Staging in an intercalation compound, with V₂, V₃, V₄, W and μ

Each gallery of an infinite layered host is empty or full, n = 0 or 1, and full galleries must be at least 2 apart. The energy is the sum over i of w = V₂nᵢ₋₂nᵢ + V₃nᵢ₋₃nᵢ + V₄nᵢ₋₄nᵢ + Wnᵢ₋₄nᵢ₋₂nᵢ − μnᵢ. Bound the least energy per gallery, E₀, over all sequences, for (V₂, V₃, V₄, W, μ) = (−1, 5, −4, 5, 2), (−1, 2, −1, 2, 2) and (3, 4, 2, 2, 5).

A sequence is a walk v → v′ on 8 states, the last four symbols, and w(x) is the cost of appending x, with × if that is forbidden. For any function u, u(v′) − u(v) telescopes, so E₀ ≥ min [w + u(v′) − u(v)] over all steps. Any cycle's mean cost is an upper bound, and the best u reaches the minimum mean cycle.

For (−1, 5, −4, 5, 2), no step is cheaper than appending 1 to 1000, so E₀ ≥ −4 − 2 = −6. Howard's policy iteration chooses one step p from each state, at first the cheapest. It keeps the best cycle, reroutes the states that miss it, and solves u(v) = w − (cycle mean) + u(v′) along p. The next round takes the steps of least w + u(v′). The table gives each round's p, after rerouting, and its u.

v | w(0) | w(1) | p₁ | u₁ | p₂ | u₂
0000 | 0 | −2 | 1 | −2 | 1 | −1/2
0001 | 0 | × | 0 | −1 | 0 | 0
0010 | 0 | −3 | 1 | −2 | 0 | −3/2
0100 | 0 | 3 | 0 | −5 | 0 | −3
0101 | 0 | × | 0 | 0 | 0 | 0
1000 | 0 | −6 | 1 | −6 | 1 | −9/2
1001 | 0 | × | 0 | −1 | 0 | 0
1010 | 0 | −2 | 1 | −1 | 0 | −3/2

Gaps are relative to the full range of the energy per gallery, from the minimum to the maximum mean cycle, 5/2.
Round 1: repeating (01) gives E₀ ≤ −1. The worst step, 1010 → 0100, gives E₀ ≥ −5 + 1 = −4, a gap of 120%.
Round 2: repeating (0001) gives E₀ ≤ −3/2. Take u = u₂. Then no excess Δ = w + u(v′) − u(v) + 3/2 is negative:

v | u | Δ(0) | Δ(1)
0000 | −1/2 | 3/2 | 0
0001 | 0 | 0 | ×
0010 | −3/2 | 0 | 0
0100 | −3 | 0 | 15/2
0101 | 0 | 0 | ×
1000 | −9/2 | 11/2 | 0
1001 | 0 | 0 | ×
1010 | −3/2 | 0 | 1

Δ vanishes along 0001 → 0010 → 0100 → 1000 → 0001, which repeats (0001), which is stage 4, so E₀ = (V₄ − μ)/4 = −3/2. Other cycles, such as (000101), have no excess either. In all, 7 steps on 6 states lie on such cycles. The largest eigenvalue of their adjacency matrix is the root 1.1510 of x⁶ − x² − 1, whose logarithm, 0.141, is the residual entropy per gallery. Now vary μ alone. As E₀ is concave, certificates at the crossings and limits (not shown) prove the whole table.

a ground state | E₀ | range
(0) | 0 | μ ≤ −4
(0001) | (−4 − μ)/4 | −4 ≤ μ ≤ 2
(000101) | (−5 − 2μ)/6 | 2 ≤ μ ≤ 5
(01) | −μ/2 | μ ≥ 5

For (−1, 2, −1, 2, 2), no step is cheaper than appending 1 to 0010, so E₀ ≥ −1 − 2 = −3.

v | w(0) | w(1) | p₁ | u₁
0000 | 0 | −2 | 1 | −2
0001 | 0 | × | 0 | −1
0010 | 0 | −3 | 1 | −2
0100 | 0 | 0 | 0 | −2
0101 | 0 | × | 0 | 0
1000 | 0 | −3 | 1 | −3
1001 | 0 | × | 0 | −1
1010 | 0 | −2 | 1 | −1

Round 1: repeating (01) gives E₀ ≤ −1. Take u = u₁. Then no excess Δ = w + u(v′) − u(v) + 1 is negative:

v | u | Δ(0) | Δ(1)
0000 | −2 | 1 | 0
0001 | −1 | 0 | ×
0010 | −2 | 1 | 0
0100 | −2 | 0 | 2
0101 | 0 | 0 | ×
1000 | −3 | 2 | 0
1001 | −1 | 0 | ×
1010 | −1 | 0 | 0

Δ vanishes along 0101 → 1010 → 0101, which repeats (01), which is stage 2, so E₀ = (V₂ + V₄ + W − μ)/2 = −1. Other cycles, such as (000101), have no excess either. In all, 7 steps on 6 states lie on such cycles. The largest eigenvalue of their adjacency matrix is the root 1.2106 of x⁶ − x⁴ − 1, whose logarithm, 0.191, is the residual entropy per gallery. Now vary μ alone.

a ground state | E₀ | range
(0) | 0 | μ ≤ −1
(000101) | (−1 − μ)/3 | −1 ≤ μ ≤ 2
(01) | −μ/2 | μ ≥ 2

For (3, 4, 2, 2, 5), no step is cheaper than appending 1 to 0000, so E₀ ≥ −5.

v | w(0) | w(1) | p₁ | u₁ | p₂ | u₂
0000 | 0 | −5 | 1 | −19/5 | 1 | 0
0001 | 0 | × | 0 | 3/5 | 0 | 4
0010 | 0 | −2 | 1 | 0 | 1 | 3
0100 | 0 | −1 | 1 | 1/5 | 0 | 2
0101 | 0 | × | 0 | 7/5 | 0 | 4
1000 | 0 | −3 | 1 | −9/5 | 0 | 1
1001 | 0 | × | 0 | 3/5 | 0 | 4
1010 | 0 | 2 | 0 | 4/5 | 0 | 3

Gaps are relative to the full range, 2.
Round 1: repeating (10010) gives E₀ ≤ −3/5. A worst step, 0100 → 1000, gives E₀ ≥ −9/5 − 1/5 = −2, a gap of 70%.
Round 2: repeating (1010000) gives E₀ ≤ −1. Take u = u₂. Then no excess Δ = w + u(v′) − u(v) + 1 is negative:

v | u | Δ(0) | Δ(1)
0000 | 0 | 1 | 0
0001 | 4 | 0 | ×
0010 | 3 | 0 | 0
0100 | 2 | 0 | 2
0101 | 4 | 0 | ×
1000 | 1 | 0 | 1
1001 | 4 | 0 | ×
1010 | 3 | 0 | 4

Δ vanishes along 0001 → 0010 → 0100 → 1000 → 0000 → 0001, which repeats (00001), which is stage 5, so E₀ = −μ/5 = −1. Other cycles, such as (0000101), have no excess either. In all, 8 steps on 7 states lie on such cycles. The largest eigenvalue of their adjacency matrix is the root 1.1237 of x⁵ + x⁴ − x² − x − 1, whose logarithm, 0.117, is the residual entropy per gallery. Now vary μ alone.

a ground state | E₀ | range
(0) | 0 | μ ≤ 0
(00001) | −μ/5 | 0 ≤ μ ≤ 5
(0000101) | (3 − 2μ)/7 | 5 ≤ μ ≤ 17/2
(00101) | (7 − 2μ)/5 | 17/2 ≤ μ ≤ 21
(01) | (7 − μ)/2 | μ ≥ 21